Two strictly correlated electrons in a harmonic dot

In the continuous plane, two electrons have the angle-averaged density ρ of oscillator orbitals of unit length. By radial nodes and angular momentum, the occupations are 6/5 in (0, 0) and 4/5 in (0, 3). Pairs at distance d repel with w = 1/d. V is the least mean repulsion of any plan, a joint distribution of the two positions with density ρ.

Bounds on the repulsion are rounded outwards (lower ones down, upper ones up). Gaps come from the printed numbers.

The distance is at most r₁ + r₂, with equality on opposite sides of the centre. Its mean is therefore at most ∫rρ ≈ 1.2·0.8862 + 0.8·1.939 ≈ 2.615, and as w is falling and convex, V ≥ w(∫rρ) ≥ 0.382. Placing the second electron at −r₁ gives V ≤ ∫ρ/(4r) ≤ 0.643. Convexity also makes it best to match small radii with large ones, since swapping partners brings two distances closer together whenever one pair has both larger radii. With N(r) the mean number within r, the optimal plan has N(r₁) = t and N(r₂) = 2 − t, for t uniform in (0, 1). The two radii meet at r = 1.24.

To bound its energy, cut t into K equal slices. Since w is convex, a pair's mean repulsion in a slice is at least w at its mean distance (Jensen), and at most the chord of w there, drawn across all distances that the positions' ranges allow (w at the least, if they are unbounded). For K = 5, with the chords from unrounded radii:
t | inner radius | outer radius | mean distance | repulsion ≥ | ≤
0 to 0.2 | 0 to 0.427 | 2.27 to ∞ | 0.279 + 2.59 | 0.3485 | 0.4397
0.2 to 0.4 | 0.427 to 0.636 | 1.96 to 2.27 | 0.53466 + 2.1059 | 0.3787 | 0.3825
0.4 to 0.6 | 0.636 to 0.828 | 1.71 to 1.96 | 0.7323 + 1.828 | 0.3905 | 0.3935
0.6 to 0.8 | 0.828 to 1.03 | 1.47 to 1.71 | 0.9265 + 1.587 | 0.3978 | 0.4009
0.8 to 1 | 1.03 to 1.24 | 1.24 to 1.47 | 1.133 + 1.355 | 0.4019 | 0.4052

Averaging over the slices, with the last upper bound standing for V in gap/V:
K | V ≥ | V ≤ | gap/V | time
1 | 0.382 | 0.806 | 110% | <0.01 s
2 | 0.383 | 0.483 | 26% | <0.01 s
5 | 0.38348 | 0.40436 | 5.4% | <0.01 s
20 | 0.38370 | 0.38620 | 0.65% | 0.03 s
100 | 0.383743 | 0.384007 | 0.069% | 0.1 s
500 | 0.383749 | 0.383783 | 0.0089% | 0.7 s

The dual certificate is the Kantorovich potential u, with u′(r) = w′(r + f), where f is the partner's radius, and u(∞) = 0. Then u(r₁) + u(r₂) − w(d) is greatest on the plan, where it equals 0.749, so V = ∫ρu − 0.749. Uncertified values:
r | N(r) | f | w(r + f) | u(r) | u(f)
0.091 | 0.010 | 3.12 | 0.311 | 0.742 | 0.318
0.21 | 0.052 | 2.718 | 0.342 | 0.729 | 0.362
0.37 | 0.154 | 2.374 | 0.364 | 0.709 | 0.405
0.54 | 0.304 | 2.10 | 0.379 | 0.686 | 0.443
0.68 | 0.445 | 1.90 | 0.388 | 0.665 | 0.473
0.83 | 0.602 | 1.70 | 0.395 | 0.642 | 0.502
0.98 | 0.754 | 1.5233 | 0.399 | 0.618 | 0.531
1.1 | 0.870 | 1.39 | 0.402 | 0.599 | 0.552
1.3 | 1.052 | 1.18 | 0.403 | 0.567 | 0.585
1.6 | 1.311 | 0.915 | 0.398 | 0.518 | 0.629
2 | 1.631 | 0.605 | 0.384 | 0.457 | 0.676
2.4 | 1.857 | 0.356 | 0.363 | 0.401 | 0.711